A Delsarte–Yudin test of the axes through a Reed–Solomon code of length 3 and dimension 2 over GF(5) as a ground state of 1/r³ on ℝP¹¹

N = 25 undirected axes in ℝ¹² act as classical particles. Two at an angle θ have the distance r = sin θ. The energy E sums 1/r³ over all 300 pairs, and E₀ is its minimum. The candidate is the axes through the values of all polynomials of degree below 2 over GF(5) at 3 fixed points, with each symbol replaced by a vertex of a regular simplex in ℝ⁴ centred at 0 and the whole vector normalized.

Bounds are rounded outwards (lower ones down, upper ones up). Unlike other decimals, differences from a bound (also as percentages) use its printed value.

Words that differ in w places have the inner product 1 − (5/12)w. Any 2 symbols determine a word, so inclusion–exclusion counts its partners as 12 at w = 2, 12 at w = 3. For axes these inner products are squared.

With t = cos²θ, a pair has f(t) = 1/(1 − t)^(3/2). The zonal polynomials of ℝP¹¹ are P₁ = (12t − 1)/11, P₂ = (224t² − 84t + 3)/143, P₃ = (384t³ − 288t² + 48t − 1)/143, … Decimals are calculated from unrounded values, and then rounded.
t | partners n | f | P₁ | P₂ | P₃
1/36 | 12 | 1.04316182 | −2/33 | 68/11583 | 29/34749
1/16 | 12 | 1.1016486 | −1/44 | −1/104 | 31/4576
So E/N = ½ Σ n f = 12.8688625. The candidate's structure factors S_k = 1 + Σ n P_k are S₁ = 0, S₂ = 7375/7722, S₃ = 101125/92664, so it's a 1-design. Any configuration's S_k are sums of squares, and for h = Σ c_k P_k,
2E/N = 25c₀ − h(1) + Σ n (f − h) + Σ_(k≥1) c_k S_k.
A bound needs h ≤ f and c₁, c₂, … ≥ 0.

Interpolating f at its own 1/36, 1/36, 1/16, 1/16 gives Newton coefficients 1.04316182, 1.60944967, 2.15911874, 2.69508536, and h = 1.17298254 + 2.39469912 P₁ + 2.46564109 P₂ + 1.00363856 P₃. It proves E₀/N ≥ 11.143, and misses the candidate by (c₂S₂ + c₃S₃)/2 ≈ 1.73.

With S₁ = 0 the 24 partners have the mean t = 13/288, so Jensen's inequality suggests a tangent nearby. At t = 1/22, f = 1.07227228 and f′ = 1.6849993, so the tangent is h = 1.13609801 + 1.54458269 P₁. The slack f − h = (t − 1/22)² f⁽²⁾(ξ)/2 is nonnegative, like every derivative of f. Hence E₀/N ≥ (25c₀ − h(1))/2 ≈ (25 × 1.13609801 − 2.6806807)/2, and
12.86088 ≤ E₀/N ≤ 12.86887.

These bounds differ by 0.00799, which is 0.61% of the 1.32 saved over random positions. Of the slack, 50.8% comes from t = 1/36 and 49.2% from t = 1/16. The candidate is not a ground state: numerical descent reaches a verified E/N ≤ 12.86661, which is below the candidate's E/N by 0.00225, or 28% of the gap. So 12.86088 ≤ E₀/N ≤ 12.86661.